A two-dimensional donor in a disc with a magnetic field and a flux line: Temple and Lehmann bounds

In effective atomic units, H = ½(−i∇ + A)² − 2/r acts in the 2D continuum region r < 6, with ψ = 0 at r = 6. The vector potential A_φ = 0.125r + 0.25/r describes a uniform field B = 0.25 and a line of 0.25 flux quanta at the centre. States go as e^(imφ). The wave function is regular at r = 0. Enclose E, the lowest level with m = −2. Levels are counted within that sector.

Bounds, including intermediate ones, are rounded outwards (lower ones down, upper ones up). Gaps and percentages come from the printed numbers.

If E < ρ ≤ E₂, the second level, then (H − E)(H − ρ) ≥ 0. That gives Temple's E ≥ ⟨H⟩ − variance/(ρ − ⟨H⟩) whenever ⟨H⟩ < ρ. Here ½(m/r + A_φ)² = (49/32)/r² − 7/32 + 0.0078125r², so the kinetic energy has angular momentum 7/4. The terms −7/32 + 0.0078125r² are at least −7/32. Removing the wall at r = 6 lowers every level, to the Coulomb level n = 7/4 + 3/2 = 13/4, so E₂ ≥ −2²/(2·3.25²) − 7/32 ≥ −0.4081. A share 0.66 of the kinetic energy holds −2/r above its level n = 9/4, −(32/81)/0.66. The other 0.34 sees the empty cavity, whose second level exceeds 0.9052, so E₂ ≥ 0.34·0.9052 − (32/81)/0.66 − 7/32 ≥ −0.5096. The tangent 2/r ≤ (45/32)/r² + 32/45 turns the empty cavity's Bessel order 7/4 into 1/2. That function's second positive zero exceeds 6.283, so E₂ ≥ 6.283²/72 − 32/45 − 7/32 ≥ −0.3816. For a higher floor, a polynomial with one node whose local energy Hψ/ψ is proved to exceed −0.008 shows that E₂ does too. Rounding down, take ρ = −0.01.

Put r = 6x and write the radial function as r^(7/4) f(x). On 0 < x < 1,
  Hf = [−4x f″ − 18f′ − (96 + 63x − 81x³)f]/(288x).
The measure is x^(9/2) dx, and f needs f(1) = 0. The first three basis functions are
  f₁ = 1 − x,  Hf₁ = −(13/48)/x + 11/96 + (7/32)x + (9/32)x² − (9/32)x³
  f₂ = x − x²,  Hf₂ = −(1/16)/x − 13/72 + (11/96)x + (7/32)x² + (9/32)x³ − (9/32)x⁴
  f₃ = x² − x³,  Hf₃ = −11/72 − (1/16)x + (11/96)x² + (7/32)x³ + (9/32)x⁴ − (9/32)x⁵
i, j | ⟨fᵢ, fⱼ⟩ | ⟨fᵢ, Hfⱼ⟩ | ⟨Hfᵢ, Hfⱼ⟩
1, 1 | 16/2145 | −57907/24942060 | ≈0.00164878568
1, 2 | 16/3315 | −13159/11639628 | ≈0.00114901181
2, 2 | 16/4845 | −365615/803134332 | ≈9.72523207e-4
1, 3 | 16/4845 | −5231/9360540 | ≈9.46826191e-4
2, 3 | 16/6783 | −13921/107370900 | ≈9.39410253e-4
3, 3 | 16/9177 | 11183/140408100 | ≈0.00100193064

Alone, f₁ has ⟨H⟩ = −57907/186048 ≈ −0.311 and variance 0.1242. Subtracting 0.1242/0.301 ≈ 0.413 gives E ≥ −0.724.
The 2×2 secular equation ε² + 0.111796ε − 0.165383 ≈ 0 has roots −0.46639 and 0.35460 (rounded up), so E ≤ −0.46639. Lehmann's vector, which maximizes the Temple bound, is near
  f = 3f₁ − 2f₂ = 3 − 5x + 2x²,
  Hf = −(11/16)/x + 203/288 + (41/96)x + (13/32)x² − (45/32)x³ + (9/16)x⁴,
with ⟨H⟩ ≈ −0.4080 and variance 0.05386. Subtracting 0.05386/0.398 ≈ 0.1353 gives E ≥ −0.544.
The 3×3 secular equation ε³ − 1.01155ε² − 0.744708ε + 0.0281936 ≈ 0 has roots −0.52116, 0.036148 and 1.4966 (rounded up), so E ≤ −0.52116. Lehmann's vector is near
  f = 5f₁ − 6f₂ + 2f₃ = 5 − 11x + 8x² − 2x³,
  Hf = −(47/48)/x + 389/288 + (9/32)x + (31/96)x² − (85/32)x³ + (9/4)x⁴ − (9/16)x⁵,
with ⟨H⟩ ≈ −0.44572 and variance 0.040226. Subtracting 0.040226/0.43572 ≈ 0.09232 gives E ≥ −0.5381.

More polynomials close the gap, which is given relative to Δ = E₂ − E ≈ 0.526:
functions | Ritz upper | Temple with Ritz's vector | Lehmann lower | gap/Δ | seconds
1 | −0.31 | −0.73 | −0.73 | 0.80 | 0.001
2 | −0.466 | −0.667 | −0.539 | 0.14 | 0.002
3 | −0.521 | −0.602 | −0.538 | 0.032 | 0.003
4 | −0.5328 | −0.5501 | −0.5366 | 0.0072 | 0.003
6 | −0.534192 | −0.534306 | −0.534252 | 1.1e-4 | 0.007
8 | −0.53419555 | −0.53419583 | −0.53419569 | 2.7e-7 | 0.01
11 | −0.5341955590044 | −0.5341955590134 | −0.5341955590081 | 7.0e-12 | 0.02

The lower bound that each floor gives, with three functions:
floor | ρ | Lehmann
free atom | −0.4081 | −0.7019
shared kinetic energy | −0.5096 | −3.0398
inverse-square tangent | −0.3816 | −0.6635
local energy | −0.008 | −0.5368
At ρ = −0.01, raising the lower bound from −0.538 to −0.5341955590081 closes 22% of the 3-function gap.

The sector's lowest level of H + g/r is concave in g, with slope ⟨1/r⟩. Local-energy bounds put it above −0.4886 at g = 0.1, above −0.5811 at g = −0.1 and below −0.5341 at g = 0. The two chords give 0.455 ≤ ⟨1/r⟩ ≤ 0.470.